Error bounds on the inverse-distance sum at H in HSeF

HSeF lies in the yz plane, with z pointing from Se to F and H on the +y side. It has Se–H = 1.48 Å, Se–F = 1.78 Å and ∠HSeF = 95°. Ĥ is the Coulomb Hamiltonian of 14 electrons (30 more are frozen) in 9 orbitals: 12a′² 13a′² 14a′² 5a″² 15a′² 16a′² 6a″² of Hartree–Fock (RHF) in cc-pVDZ, and the 2 virtual combinations closest to the STO-3G space. Its rounded integrals define a finite-basis problem, not the continuum one. Energies are in mEh, with totals counted from E(RHF) = −2499.794 Eh. The Fock levels are 12a′ −1560 (91% on F), 13a′ −932 (73% on Se), 14a′ −659 (75% on F), 5a″ −647 (93% on F), 15a′ −622 (73% on F), 16a′ −502 (59% on Se), 6a″ −371 (93% on Se), 17a′ 184 (73% on Se) and 18a′ 316. Percentages are uncertified weights of orbitals on atoms and, below, of vectors in excitations i → a of the RHF determinant (only the largest are listed).

ψ is the lowest of 302 ¹A′ states (in Cs), and A is the inverse-distance sum at H, Σ1/r over the active electrons, with r measured from the H nucleus (in a₀⁻¹). Operators are projected on these states. Enclose ⟨A⟩ in ψ from the means E, a and standard deviations σ, Δ of Ĥ, A in trial states φ: the normalized Møller–Plesset wavefunctions through a given order. A sharp floor under the second level may be used. Bounds are rounded outwards. Widths are taken from the printed bounds; other table entries, intermediate steps and diagnostics use unrounded values.

As an exception, ratios quoted in the text come from the printed numbers. Bounds on sin θ and the margin after ± are rounded up, and the worst-case cos θ down.

The one-electron matrix of A has the rounded eigenvalues 0.194, 0.217 (×2), 0.245, 0.252, 0.311, 0.32, 0.484, 1.256. Filling the unrounded ones from either end with 7 pairs gives A₋ = 3.51 ≤ A ≤ A₊ = 6.18. Shell by shell, RHF gives 2×0.2278 (12a′) + 2×0.4437 (13a′) + 2×0.3167 (14a′) + 2×0.2222 (5a″) + 2×0.3014 (15a′) + 2×0.5140 (16a′) + 2×0.3059 (6a″) ≈ 4.663. The determinant's Δ² = 2×0.315² (16a′ → 18a′) + 2×0.157² (14a′ → 18a′) + 2×0.136² (13a′ → 18a′) + 2×0.134² (15a′ → 18a′) + 2×0.0773² (16a′ → 17a′) + … ≈ 0.580², and its σ² = 238² is 15% 15a′² → 17a′², 13% 16a′² → 18a′² and 6.6% 13a′² → 17a′². The second ¹A′ level (52% 16a′ → 17a′), rounded down, is β = 268. A verified Cholesky factorization of Ĥ − β plus a rank-one term proves that only ψ lies below it (this step needs the whole matrix, and is not timed below).

Write ψ = φ cos θ + χ sin θ, with χ ⊥ φ. Any admixture of levels above β adds to the spread of φ's energy, so (Temple, Eckart) tan θ ≤ σ/(β − E), which for order 1 is 80.54/(268 + 38.5): at worst, sin θ = 0.2542 and cos θ = 0.9671. If B ⪰ 0 has mean b in φ, Cauchy–Schwarz gives ⟨B⟩ ≥ ⟨ψ|B|φ⟩²/b ≥ (b cos θ − Δ sin θ)²/b for a positive bracket (Weinhold). Here a = 4.666 and Δ = 0.5389. For B = A − 3.51 the bracket is 1.156×0.9671 − 0.5389×0.2542 = 0.981, so ⟨A⟩ ≥ 3.51 + 0.981²/1.156 ≈ 4.34. For B = 6.18 − A the bracket is 1.514×0.9671 − 0.5389×0.2542 = 1.327, so ⟨A⟩ ≤ 6.18 − 1.327²/1.514 ≈ 5.02. Without Δ, the bound a ± (A₊ − A₋) sin θ = 4.666 ± 0.679 is 2.0 times as wide.

The same steps for each trial state, with the milliseconds taken to find it, give:
φ | dimension | ms | E | σ | a | Δ | sin θ ≤ | lower | upper
RHF | 1 | <0.1 | 0.0 | 238 | 4.663 | 0.580 | 0.665 | 3.70 | 5.82
order 1 | 76 | 0.3 | −38.5 | 80.5 | 4.666 | 0.539 | 0.255 | 4.34 | 5.02
order 2 | 302 | 0.6 | −43.5 | 34.3 | 4.676 | 0.523 | 0.110 | 4.55 | 4.81
order 3 | 302 | 0.7 | −44.4 | 16.2 | 4.680 | 0.517 | 0.0518 | 4.62 | 4.74
order 4 | 302 | 0.9 | −44.5 | 8.25 | 4.682 | 0.515 | 0.0264 | 4.654 | 4.711
order 6 | 302 | 1 | −44.6 | 2.83 | 4.684 | 0.513 | 0.00905 | 4.674 | 4.693
order 8 | 302 | 1 | −44.6 | 1.34 | 4.6836 | 0.513 | 0.00428 | 4.6792 | 4.6881

The RHF value, 4.66337, is first excluded by order 6, and order 8 proves that correlation in this space raises ⟨A⟩ by 0.0158 to 0.0248 a₀⁻¹. The width at order 8 is 44% of 0.0202, the distance from RHF's 4.6634 to the uncertified true 4.6836.

Diagonalization (uncertified) gives E₀ = −44.58 and ⟨A⟩ = 4.68363, and locates the slack. For some of the trial states, the table compares the bound on sin θ that an exact E₀ would allow with the true value, and then shows what the error χ is made of and how much it changes ⟨A⟩:
φ | E − E₀ | Eckart's √((E − E₀)/(β − E₀)) | true sin θ | χ | cosine of χ and (A − a)φ | linear term, sin 2θ ⟨χ, Aφ⟩ | ⟨A⟩ − a
order 1 | 6.1 | 0.14 | 0.083 | 66% doubles | 0.19 | 0.017 | 0.017
order 2 | 1.1 | 0.060 | 0.037 | 59% doubles | 0.21 | 0.0079 | 0.0079
order 3 | 0.23 | 0.028 | 0.017 | 50% doubles | 0.20 | 0.0034 | 0.0034
order 4 | 0.051 | 0.013 | 0.0077 | 50% doubles | 0.15 | 0.0012 | 0.0012
order 6 | 0.0035 | 0.0034 | 0.0018 | 49% doubles | 0.054 | 9.9×10⁻⁵ | 0.00010

At order 2, the bound on sin θ is 3.0 times the truth: it allows for an error only 313 above E₀, while the root-mean-square excitation is 941. For order 2, (A − a)φ is 97% singles and χ mainly doubles, and taking the two as parallel overstates the linear term 4.8-fold.

With order 8's sin θ ≤ 0.00428, the same quantity at some other places is bounded too:
place | range | RHF | a | Δ | lower | upper
Se | [5.47, 7.16] | 6.047 | 6.0645 | 0.277 | 6.0621 | 6.0670
F | [7.67, 12.41] | 11.341 | 11.292 | 0.616 | 11.287 | 11.298

This proves the order H < Se < F.

Varying Se–F, with new orbitals, order 8 gives:
Se–F | β − E | σ | sin θ ≤ | range | a | Δ | lower | upper
1.50 Å | 449 | 0.231 | 0.000515 | [3.68, 6.27] | 4.8609 | 0.509 | 4.8603 | 4.8614
1.78 Å | 313 | 1.34 | 0.00428 | [3.51, 6.18] | 4.6836 | 0.513 | 4.6792 | 4.6881
2.10 Å | 172 | 5.49 | 0.0320 | [3.33, 6.08] | 4.523 | 0.516 | 4.488 | 4.558
2.40 Å | 92 | 10.9 | 0.118 | [3.19, 6] | 4.41 | 0.518 | 4.27 | 4.55
2.80 Å | 40 | 15.9 | 0.369 | [3.03, 5.91] | 4.30 | 0.517 | 3.80 | 4.85

So ⟨A⟩ falls at each step up to 2.10 Å.